Weighted cluster bounds for the attractive Hubbard model on a two-dimensional net with four-rings, hexagons and three sites per cell at n = 2/3

Spin-½ electrons move on an infinite two-dimensional lattice with sites A, B and C in each cell. Each cell's bonds, with the far end's cell offset in brackets, are of five types:
  α: A–C
  β: B–C
  γ: A–B(0,1)
  δ: C–C(0,1)
  ζ: B–C(1,1)
Coordination numbers are 2 for A, 3 for B, and 5 for C.

  H = −Σ_bonds t T_ij + Σ_sites U d_i,

with T_ij = Σ_σ (c†_iσ c_jσ + h.c.), n_i = n_i↑ + n_i↓ and d_i = n_i↑ n_i↓. Here t = 1 and U = −2. There are n = 2/3 electrons per site, or 2 per cell, and e is the ground-state energy per site. How well do clusters of 2 to 7 sites, and stars, bound e from below?

Bounds are rounded outwards (lower ones down, upper ones up), and levels are rounded down unless marked “about”. Unless stated otherwise, gaps and percentages come from the printed numbers.

Single bonds. Sharing each site's terms equally among its bonds writes H − μ Σ n_i, with μ = −3, as a sum of two-site operators h.
  α, 1 per cell (1 = A, 2 = C): h = −T_12 − d_1 − 0.4 d_2 + 1.5 n_1 + 0.6 n_2. With N = 0 to 4 electrons the lowest levels are 0, 1.05 − 0.05√481 ≥ −0.0466, −0.4, 2.45 − 0.05√409 ≥ 1.4388 and 2.8.
  β, 1 per cell (1 = B, 2 = C): h = −T_12 − (2/3) d_1 − 0.4 d_2 + n_1 + 0.6 n_2. The levels are 0, 0.8 − 0.2√26 ≥ −0.2199, −0.7072, 28/15 − (1/15)√226 ≥ 0.8644 and 32/15.
  γ, 1 per cell (1 = A, 2 = B): h = −T_12 − d_1 − (2/3) d_2 + 1.5 n_1 + n_2. The levels are 0, 1.25 − 0.25√17 ≥ 0.2192, 0, 35/12 − (1/12)√145 ≥ 1.9132 and 10/3.
  δ, 1 per cell (1 = C, 2 = C): h = −T_12 − 0.4(d_1 + d_2) + 0.6(n_1 + n_2). The levels are 0, −0.4, 1 − 0.2√101 ≥ −1.0100, 0.4 and 1.6.
  ζ, 1 per cell (1 = B, 2 = C): the same h as β.
A cell has ⟨Σ n_i⟩ = 2, so e ≥ [−0.4 − 0.7072 + 0 − 1.01 − 0.7072 − 3 × 2]/3 ≥ −2.9415.

Stars. Give each site its own terms, with μ = −1.4, and half of each of its bonds. Its neighbours then enter through a single orbital 2, with hopping ½√(Σt²).
  A: Σt² = 2 × 1², so h = −√0.5 T_12 − 2 d_1 + 1.4 n_1, with lowest levels 0, 0.7 − 0.3√11 ≥ −0.2950, −0.6987, 1.1 − 0.1√59 ≥ 0.3318 and 0.8 for N = 0 to 4.
  B: Σt² = 3 × 1², so h = −√0.75 T_12 − 2 d_1 + 1.4 n_1, with lowest levels 0, 0.7 − 0.2√31 ≥ −0.4136, −0.9778, 1.1 − 0.2√21 ≥ 0.1834 and 0.8 for N = 0 to 4.
  C: Σt² = 5 × 1², so h = −√1.25 T_12 − 2 d_1 + 1.4 n_1, with lowest levels 0, 0.7 − 0.1√174 ≥ −0.6191, −1.4446, 1.1 − 0.1√134 ≥ −0.0576 and 0.8 for N = 0 to 4.
So e ≥ [−0.6987 − 0.9778 − 1.4446 − 1.4 × 2]/3 = −1.9737.

Upper bounds come from trial states. Uncorrelated sites, filled at random so as to minimize just the on-site terms, have energy −2/3. A BCS state (on-site pair amplitudes up to 0.14) gives e ≤ −1.6164. Separate strips holding 9/10 of the bonds, in matrix-product states of bond dimension 50, give e ≤ −1.5604. A gap is the distance from a lower bound to −1.6164, relative to the energy −2/3 + 1.6164 ≈ 0.9497 gained over the uncorrelated sites.

Anderson's clusters. Averaging a ground state over the lattice's symmetries keeps its energy and gives equivalent terms equal means. So if a cluster operator h has the same total coefficient, for each type of term, as one cell of H − μ Σ n_i, then 3e − 2μ = ⟨h⟩, which is at least the lowest level λ of h over all sectors of particle number and Sᶻ. Each bound has its own best μ, and a cluster's means refer to a mixture of the lowest states of h with the right density. Several clusters (I, II, …) may share h, and then their λ add. In equal sharing, each of them counts once for every symmetric copy that it has per cell. The table gives the lower bound on e when each total is shared equally, and when the shares are optimized. Sites are named by position, so B10 is site B of cell (1,0).
row | sites | shape | bonds | largest sector | equal weights | optimized | gap | seconds
(a) | A00 B00 C00; A00 B01 C12; A00 C00 C01 | path; path; path | 1α 1β; 1γ 1ζ; 1α 1δ | 9 | −2.7302 | −2.6668 | 111% | 0.3
(b) | A00 C00 B01; B00 C00 C11; A00 C00 C01 | path; path; path | 1α 1γ; 1β 1ζ; 1α 1δ | 9 | −2.7137 | −2.4929 | 92% | 0.3
(c) | A00 C00 B01 C01; A00 B01 C01 C12 | 4-ring; star | 1α 1β 1γ 1δ; 1β 1γ 1ζ | 36 | −2.2463 | −2.1219 | 53% | 0.3
(d) | B00 A10 C10 B11 C11 | 4-ring, one dangling site | 1α 1β 1γ 1δ 1ζ | 100 | −2.0167 | −1.9650 | 37% | 0.2
(e) | A00 C00 B01 C01 C12 | 4-ring, one dangling site | 1α 1β 1γ 1δ 1ζ | 100 | −2.1078 | −2.0572 | 46% | 0.2
(f) | B00 A10 C10 A11 B11 C11 | 4-ring, two dangling sites | 2α 1β 1γ 1δ 1ζ | 400 | −2.1043 | −1.9202 | 32% | 0.6
(g) | A00 C00 A01 B01 C01 C12 | 4-ring, two dangling sites | 2α 1β 1γ 1δ 1ζ | 400 | −2.0909 | −2.0421 | 45% | 0.6
(h) | A00 B00 C00 B01 C01 C11 C12 | 4-ring, two 6-rings | 1α 2β 1γ 2δ 2ζ | 1225 | −2.0112 | −1.9456 | 35% | 2
(i) | B00 A10 C10 A11 B11 C11 C12 | 4-ring, three dangling sites | 2α 1β 1γ 2δ 1ζ | 1225 | −2.0781 | −1.8535 | 25% | 2
With equal weights (f), (g) and (i) each lose to some smaller cluster. Optimized, (d) with 5 sites beats every equal-weight row. At equal size, optimized (i) beats (h) despite having fewer bonds.

Number the sites as listed, from 1. Row (a) has bonds α 13, β 23 in I, γ 12, ζ 23 in II and α 12, δ 23 in III. Its optimized weights, at μ = −1.99, round to
  h on I = −0.07 T_13 − T_23 + 0.23 d_1 − 0.63 d_2 − 0.62 d_3 − 0.03 n_1 + 1.15 n_2 + 1.18 n_3.
  h on II = −T_12 − T_23 − 1.18 d_1 − 1.37 d_2 − 0.04 d_3 + 0.96 n_1 + 0.84 n_2 − 0.25 n_3.
  h on III = −0.93 T_12 − T_23 − 1.05 d_1 − 1.19 d_2 − 0.15 d_3 + 1.06 n_1 + 0.99 n_2 + 0.07 n_3.
With 0, 1, 2, … electrons the lowest levels are about 0.000, −0.043, −0.039, −0.045, 0.16, 2.04, 3.58 on I; 0.00, −1.00, −2.251, −2.00, −2.04, −0.52, 0.51 on II; 0.00, −0.73, −1.730, −1.24, −1.08, 0.60, 1.85 on III. The proved minima give e ≥ [−0.0449 − 2.2508 − 1.7303 − 1.99 × 2]/3 ≥ −2.6687. A separate certificate, not shown, has less rounded coefficients, and its own minima over all particle numbers give −2.6668.

Row (d) has bonds α 23, β 45, γ 24, δ 35, ζ 15. Its optimized weights, at μ = −1.57, round to
  h = −T_23 − T_45 − T_24 − T_35 − T_15 − 2 d_2 − 0.39 d_1 − 1.61 d_4 + 0.07 d_3 − 2.07 d_5 + 1.57 n_2 + 0.72 n_1 + 0.85 n_4 + 0.03 n_3 + 1.54 n_5.
The levels are about 0.00, −1.25, −2.760, −2.63, −2.754, −2.61, −2.68, −1.45, −0.62, 1.59, 3.42. The proved minimum gives e ≥ [−2.7596 − 1.57 × 2]/3 ≥ −1.9666. A separate certificate with less rounded coefficients gives −1.9650.

Row (f) has bonds α 23 46, β 56, γ 25, δ 36, ζ 16. Its optimized weights, at μ = −1.6, round to
  h = −0.59 T_23 − 0.41 T_46 − T_56 − T_25 − T_36 − T_16 − 2.13 d_2 + 0.13 d_4 − 0.88 d_1 − 1.12 d_5 + 0.18 d_3 − 2.18 d_6 + 1.58 n_2 + 0.02 n_4 + 0.74 n_1 + 0.86 n_5 − 0.2 n_3 + 1.8 n_6.
The levels are about 0.00, −1.14, −2.48, −2.526, −2.561, −2.547, −2.516, −2.40, −2.26, −1.03, −0.45, 1.85, 3.60. The proved minimum gives e ≥ [−2.5608 − 1.6 × 2]/3 ≥ −1.9203. A separate certificate with less rounded coefficients gives −1.9202.

Row (i) has bonds α 23 46, β 56, γ 25, δ 36 67, ζ 16. In its certificate, at μ = −1.61, h is the sum over rows of the coefficient times the average of the operators.
operators | equal share | mean at equal shares (uncertified) | optimized coefficient, rounded
T_ij on α bonds, total −1:
  T_23 | 1/2 | 0.69 | −0.28
  T_46 | 1/2 | 0.62 | −0.72
T_ij on δ bonds, total −1:
  T_36 | 1/2 | 0.39 | −0.58
  T_67 | 1/2 | 0.68 | −0.42
d_i on A, total −2:
  d_2 | 1/2 | 0.34 | −1.71
  d_4 | 1/2 | 0.09 | −0.29
d_i on B, total −2:
  d_1 | 1/2 | 0.18 | −0.65
  d_5 | 1/2 | 0.21 | −1.35
d_i on C, total −2:
  d_3 | 1/3 | 0.09 | 0.13
  d_6 | 1/3 | 0.30 | −2.15
  d_7 | 1/3 | 0.09 | 0.02
n_i on A, total 1.61:
  n_2 | 1/2 | 1.08 | 1.44
  n_4 | 1/2 | 0.27 | 0.17
n_i on B, total 1.61:
  n_1 | 1/2 | 0.73 | 0.41
  n_5 | 1/2 | 0.83 | 1.2
n_i on C, total 1.61:
  n_3 | 1/3 | 0.31 | −0.11
  n_6 | 1/3 | 1.06 | 1.74
  n_7 | 1/3 | 0.29 | −0.02
The terms that leave no choice add −T_56 − T_25 − T_16.
The levels are about 0.00, −0.89, −2.11, −2.21, −2.338, −2.341, −2.344, −2.332, −2.311, −2.299, −2.26, −0.96, −0.21, 2.03, 3.66. The proved minimum gives e ≥ [−2.3442 − 1.61 × 2]/3 ≥ −1.8548. A separate certificate with less rounded coefficients gives −1.8535. Equal weights let ⟨n_2⟩ exceed ⟨n_4⟩ by 0.81, and the optimum brings both to about 0.57.

Reweighting (i) gains 0.2246, or 49% of its gap at equal weights. By the unrounded bounds of separate runs, reweighting only n_i gives 64% of that gain, only d_i gives 31% and only T_ij gives 2%. Reweighting all but n_i gives 35%, all but d_i gives 72% and all but T_ij gives 90%.

The gap 0.2371 of (i) splits among the terms of H by the difference of their uncertified means:
term | coefficient per site | mean in the bound | in the best trial state | part of the gap
T_ij on α bonds | −1/3 | 0.94422 | 0.73947 | 0.0683
T_ij on β bonds | −1/3 | 0.75205 | 0.86737 | −0.0384
T_ij on γ bonds | −1/3 | 1.09450 | 0.91145 | 0.0610
T_ij on δ bonds | −1/3 | 0.60410 | 0.63747 | −0.0111
T_ij on ζ bonds | −1/3 | 1.16334 | 0.89284 | 0.0902
d_i on A | −2/3 | 0.14682 | 0.05922 | 0.0584
d_i on B | −2/3 | 0.16799 | 0.17072 | −0.0018
d_i on C | −2/3 | 0.18618 | 0.17049 | 0.0105

Result: −1.8535 ≤ e ≤ −1.6164, a gap of 25%. The lower bound comes from the separate certificate for row (i).